The monomer–dimer gas on a two-dimensional net with coordination 2, 4 and 6

The infinite net has sites A, B, C and D in each cell (r₁,r₂). The bonds are A–C, A–C(0,−1), A–D, A–D(0,−1), B–D, B–D(0,−1), C–D, C–D(−1,0) and their translates, where a bare letter means cell 0. Dimers cover bonds, no two sharing a site, with activity z = 1/4. Bound the pressure p = lim (ln Z)/N per site.

Bounds are rounded outwards (lower ones down, upper ones up). Gaps and percentages come from the printed numbers.

By Heilmann–Lieb the matching polynomial's roots are real, with squares x ≤ 4(6 − 1) = 20. So p is the mean of g(x) = ½ ln(1 + (1/4)x), whose derivatives alternate in sign. By Godsil, ⟨xᵏ⟩ counts closed walks of length 2k on the tree of self-avoiding paths.

From A, the paths of 1, 2, … steps number 4, 16, 44, 130, 386, and the closed walks of 2, 4, … steps 4, 4² + 2×3 + 2×5 = 32, 4³ + 2×4×16 + 2×3² + 2×5² + 44 = 304, then 3102 and 32968.
From B, the paths of 1, 2, … steps number 2, 10, 26, 88, 252, and the closed walks of 2, 4, … steps 2, 2² + 2×5 = 14, 2³ + 2×2×10 + 2×5² + 26 = 124, then 1212 and 12524.
From C, the paths of 1, 2, … steps number 4, 16, 44, 134, 388, and the closed walks of 2, 4, … steps 4, 4² + 2×3 + 2×5 = 32, 4³ + 2×4×16 + 2×3² + 2×5² + 44 = 304, then 3106 and 33076.
From D, the paths of 1, 2, … steps number 6, 14, 50, 140, 410, and the closed walks of 2, 4, … steps 6, 6² + 4×3 + 2×1 = 50, 6³ + 2×6×14 + 4×3² + 2×1² + 50 = 472, then 4772 and 50368.
With two rings of 3 bonds per cell, the mean first departs from that on the tree of all non-reversing paths at k = 3: 304 − 6×2/4 = 301.

For k = 0, 1, …, the moments mₖ = ⟨xᵏ⟩ begin 1, 4, 32, 301, 3048, 32234, 350891, 3899704. The means of (20 − x)xᵏ begin 16, 48, 339, 2972, 28726, 293789.

A Gauss, Radau or Lobatto rule replaces the spectrum by a few weighted nodes with the same moments up to order K, fixing none, one or both ends of x's range as nodes. The others are the roots of a polynomial that is orthogonal under the weight which vanishes at those ends. The rule integrates a Hermite interpolant of g, whose remainder has one sign, so rules with a node at 0 give lower bounds and the others upper bounds.
K = 1: Lobatto gives (4/5) g(0) + (1/5) g(20), so p ≥ 0.179.
   Gauss gives g(4), so p ≤ 0.347.
K = 2: Radau gives (1/2) g(0) + (1/2) g(8), so p ≥ 0.274.
   Radau gives (16/17) g(3) + (1/17) g(20) ≈ 0.26335 + 0.05270, so p ≤ 0.317.
K = 3: Lobatto gives (52/113) g(0) + 0.5253 g(113/16) + (1/69) g(20) ≈ 0 + 0.267 + 0.013, so p ≥ 0.280.
   Gauss, from the roots of 16x² − 173x + 180, gives 0.6658 g(1.166) + 0.33417 g(9.6462) ≈ 0.0852 + 0.2050, so p ≤ 0.291.
K = 4: Radau, from the roots of 36x² − 512x + 1387, gives (491/1387) g(0) + 0.40856 g(3.6412) + 0.237439 g(10.5810) ≈ 0 + 0.13222 + 0.15355, so p ≥ 0.2857.
   Radau, from the roots of 624x² − 6256x + 5547, gives 0.6308 g(0.9831) + 0.365422 g(9.04258) + 0.003776 g(20) ≈ 0.0693 + 0.2160 + 0.0034, so p ≤ 0.2887.
K = 5: Lobatto, from the roots of 5547x² − 74268x + 181066, gives 0.3349 g(0) + 0.39879 g(3.2054) + 0.26541 g(10.183) + 0.0009478 g(20) ≈ 0 + 0.11735 + 0.16797 + 0.00085, so p ≥ 0.28617.
   Gauss, from the roots of 491x³ − 8524x² + 35578x − 17335, gives 0.51614 g(0.55993) + 0.306423 g(5.65955) + 0.1774327 g(11.14100) ≈ 0.033811 + 0.135079 + 0.118091, so p ≤ 0.28699.
K = 6: Radau, from the roots of 17335x³ − 355844x² + 2036898x − 2727193, gives 0.274558 g(0) + 0.339911 g(1.92632) + 0.247463 g(7.10272) + 0.138068 g(11.4984) ≈ 0 + 0.06681 + 0.12632 + 0.09350, so p ≥ 0.28663.
   Radau, from the roots of 1212625x³ − 20100164x² + 78326766x − 34353167, gives 0.4967 g(0.5011) + 0.30377 g(5.1982) + 0.19927 g(10.876) + 0.0002345 g(20) ≈ 0.02931 + 0.12648 + 0.13087 + 0.00021, so p ≤ 0.28687.

Gaps are relative to the last row's midpoint, p ≈ 0.287, and some odd K are skipped.
K | p ≥ | p ≤ | gap/p
6 | 0.28663 | 0.28687 | 0.084%
7 | 0.286663 | 0.286735 | 0.025%
8 | 0.286702 | 0.286725 | 0.0080%
10 | 0.2867084 | 0.2867106 | 0.00077%
12 | 0.28670910 | 0.28670931 | 7.3×10⁻⁵%
These rules and 14 exact moments took 1 s. The Mayer series begins 1/2 − 1/2 + 301/384 − 381/256 ≈ −0.7044, with growing terms from the second on. Over a range of z, K = 8 gives:
z | p ≥ | p ≤
1/16 | 0.102159 | 0.102160
1/8 | 0.176797 | 0.176798
1/4 | 0.286702 | 0.286725
1/2 | 0.43454 | 0.43487
1 | 0.6183 | 0.6208
5/2 | 0.906 | 0.922

The covered share of the sites is ρ = ⟨zx/(1 + zx)⟩. Its derivatives in x alternate too, and the rules without the top node are Padé approximants. These are the first few.
ρ ≤ 4z/(1 + 4z) = 0.5000
ρ ≥ 4z/(1 + 8z) ≥ 0.3333
ρ ≤ (64z + 180z²)/(16 + 173z + 180z²) ≤ 0.3866
ρ ≥ (144z + 896z²)/(36 + 512z + 1387z²) ≥ 0.3669
ρ ≤ (1964z + 18384z² + 17335z³)/(491 + 8524z + 35578z² + 17335z³) ≤ 0.3735
K = 12 gives 0.3717884 ≤ ρ ≤ 0.3717910. The Bethe approximation, which ignores rings, gives p ≈ 0.28711, and that lies 0.14% of p above the upper bound.